Ground-state bootstrap of a Fermi–Pasta–Ulam–Tsingou chain with fixed ends

On the whole of ℝ², with ħ = 1, H = ½(p_x² + p_y²) + V and
  V = −0.5[x² + (y − x)² + y²] + [x³ + (y − x)³ − y³] + 0.5[x⁴ + (y − x)⁴ + y⁴].
Bound the ground energy E₀ on both sides.

Bounds, including derived ones, are rounded outwards (lower ones down, upper ones up). Widths and growth factors come from the printed numbers, and keep two significant digits.

Expanded, V = x⁴ − 2x³y + 3x²y² − 2xy³ + y⁴ + 3x²y − 3xy² − x² + xy − y². The ground state is invariant under (x, y) → (−y, −x). The partial derivatives of V are
  V_x = 4x³ − 6x²y + 6xy² − 2y³ + 6xy − 3y² − 2x + y
  V_y = −2x³ + 6x²y − 6xy² + 4y³ + 3x² − 6xy + x − 2y
Stationarity, ⟨[H, O]⟩ = 0, gives
  O = xp_x: ⟨p_x²⟩ = 4⟨x⁴⟩ − 6⟨x³y⟩ + 6⟨x²y²⟩ − 2⟨xy³⟩ + 6⟨x²y⟩ − 3⟨xy²⟩ − 2⟨x²⟩ + ⟨xy⟩
  O = p_x: 4⟨x³⟩ − 6⟨x²y⟩ + 6⟨xy²⟩ − 2⟨y³⟩ + 6⟨xy⟩ − 3⟨y²⟩ − 2⟨x⟩ + ⟨y⟩ = 0
So E₀ = ⟨ε⟩, with ε = 3x⁴ − 6x³y + 9x²y² − 6xy³ + 3y⁴ + 7.5x²y − 7.5xy² − 2x² + 2xy − 2y².

Every state has ⟨O†O⟩ ≥ 0, and the ground state also has ⟨O†[H, O]⟩ ≥ 0, as O cannot lower its energy. For O = ∂_x + W, with a polynomial W, these are ⟨P⟩ ≥ 0 and ⟨N⟩ ≥ 0, where
  P = xV_x + W² − W_x, N = ½V_xx − 2WV_x + 0.5|∇W|², and likewise in the other variables.

From below:
  O = ∂_x − 0.3 + 1.2x − 0.3y + 0.5x² + 0.8xy − 0.5y²: P₁ = 4.25x⁴ − 5.2x³y + 6.14x²y² − 2.8xy³ + 0.25y⁴ + 1.2x³ + 7.62x²y − 4.68xy² + 0.3y³ − 0.86x² − 0.2xy + 0.39y² − 1.72x − 0.62y − 1.11
  O = ∂_y + 0.3 − 0.3x + 1.2y + 0.5x² − 0.8xy − 0.5y²: P₂ = 0.25x⁴ − 2.8x³y + 6.14x²y² − 5.2xy³ + 4.25y⁴ − 0.3x³ + 4.68x²y − 7.62xy² − 1.2y³ + 0.39x² − 0.2xy − 0.86y² + 0.62x + 1.72y − 1.11
  ε − 0.5P₁ − 0.5P₂ = 0.75x⁴ − 2x³y + 2.86x²y² − 2xy³ + 0.75y⁴ − 0.45x³ + 1.35x²y − 1.35xy² + 0.45y³ − 1.765x² + 2.2xy − 1.765y² + 0.55x − 0.55y + 1.11
This equals −0.35 + vᵀGv, where the positive pivots of G's Gaussian elimination show that it is a sum of squares:
  v = (y², xy, x², y, x, 1), G = [0.75, −1, 0.6831, 0.225, −0.2613, −0.9748; −1, 1.4938, −1, −0.4137, 0.4137, 1.263; 0.6831, −1, 0.75, 0.2613, −0.225, −0.9748; 0.225, −0.4137, 0.2613, 0.1846, −0.163, −0.275; −0.2613, 0.4137, −0.225, −0.163, 0.1846, 0.275; −0.9748, 1.263, −0.9748, −0.275, 0.275, 1.46], pivots ≈ 0.75, 0.16, 0.078, 0.036, 0.0037, 0.028
Hence E₀ ≥ −0.35.

From above:
  O = ∂_x + 2.8x: N₃ = −22.4x⁴ + 33.6x³y − 33.6x²y² + 11.2xy³ − 33.6x²y + 16.8xy² + 17.2x² − 11.6xy + 3y² + 3y + 2.92
  O = ∂_y + 2.8y: N₄ = 11.2x³y − 33.6x²y² + 33.6xy³ − 22.4y⁴ − 16.8x²y + 33.6xy² + 3x² − 11.6xy + 17.2y² − 3x + 2.92
  −ε − 0.15N₃ − 0.15N₄ − 0.07V_x + 0.07V_y = 0.36x⁴ − 0.72x³y + 1.08x²y² − 0.72xy³ + 0.36y⁴ − 0.42x³ + 0.9x²y − 0.9xy² + 0.42y³ − 0.82x² + 0.64xy − 0.82y² + 0.66x − 0.66y − 0.876
This equals −1.66 + vᵀGv:
  v = (y², xy, x², y, x, 1), G = [0.36, −0.36, 0.33, 0.21, −0.22, −0.5; −0.36, 0.42, −0.36, −0.23, 0.23, 0.49; 0.33, −0.36, 0.36, 0.22, −0.21, −0.5; 0.21, −0.23, 0.22, 0.18, −0.17, −0.33; −0.22, 0.23, −0.21, −0.17, 0.18, 0.33; −0.5, 0.49, −0.5, −0.33, 0.33, 0.784], pivots ≈ 0.36, 0.060, 0.043, 0.044, 0.012, 0.024
Hence E₀ ≤ 1.66.

Give weight 1 to x and y and weight 2 to each momentum. Both conditions, for all O up to a total weight, and stationarity, for products of two such O, form a semidefinite program in the moments. Its least and greatest ⟨H⟩ bound E₀, and its duals are checked exactly. The width between the bounds is relative to the zero-point energy, E₀ − min V ≈ 2.05.

constraints | free moments | lower | upper | width | seconds
⟨V⟩ with position moments only | 8 | −1.3770 | none | — | 0.01
weight 2, without ⟨O†[H, O]⟩ ≥ 0 | 7 | −0.17 | none | — | 0.02
weight 2 (8 operators) | 9 | −0.17 | 1.35 | 0.74 | 0.03
weight 3 (16 operators) | 19 | 0.628 | 1.05 | 0.21 | 0.04
weight 4 (30 operators) | 29 | 0.67411 | 0.724 | 0.024 | 0.1
weight 5 (50 operators) | 47 | 0.6747149 | 0.67507 | 1.7×10⁻⁴ | 0.6
weight 6 (80 operators) | 64 | 0.67472144 | 0.6747228 | 6.6×10⁻⁷ | 2
weight 7 (120 operators) | 92 | 0.67472150 | 0.67472152 | 9.8×10⁻⁹ | 10

Trial states give E₀ ≤ 0.81 (Hartree product) and E₀ ≤ 0.67472151 (44 oscillator states a variable). The bootstrap's upper bound passes the first at weight 4.

With constraints left out at weight 5, each bound's distance from the opposite end of the best interval, [0.67472150, 0.67472151], grows by the factor in brackets:

restriction | lower | upper
momenta appear in no product | 0.638 (×5600) | 1.17 (×1400)
no product of two momenta | 0.67412 (×91) | 0.752 (×220)
no O above weight 2 mixes variables | 0.621 (×8100) | 0.94 (×760)
⟨O†O⟩ only without momenta | 0.6732 (×230) | 0.696 (×61)
⟨O†O⟩ only to weight 4 | 0.67462 (×15) | 0.685 (×29)

The same constraints bound other means. The further columns are uncertified.

mean of | certified at weight 5 | a loose optimum at weight 2, without ⟨O†[H, O]⟩ ≥ 0 | Hartree product state
x | [0.11918, 0.11943] | 0.088 | 0.24
x² | [0.44887, 0.44905] | 0.89 | 0.36
xy | [0.09946, 0.09973] | 0.27 | −0.058
x⁴ | [0.52535, 0.52568] | 1.25 | 0.33
p_x² | [0.79793, 0.79823] | 0.66 | 0.88

The covariance of x and y is in [0.11366, 0.11400], so they are correlated. O = x + y − 0.24x² + 0.24y² − 0.06x³ − 0.06y³ has zero mean, ⟨O[H, O]⟩ ≤ 0.848 and ⟨O²⟩ ≥ 1.0302, so E₁ − E₀ ≤ 0.824 (diagonalization gives 0.811). The variance of x is at least 0.434, so the dipole sum rule makes its polarizability at least 4 × 0.434² ≥ 0.753.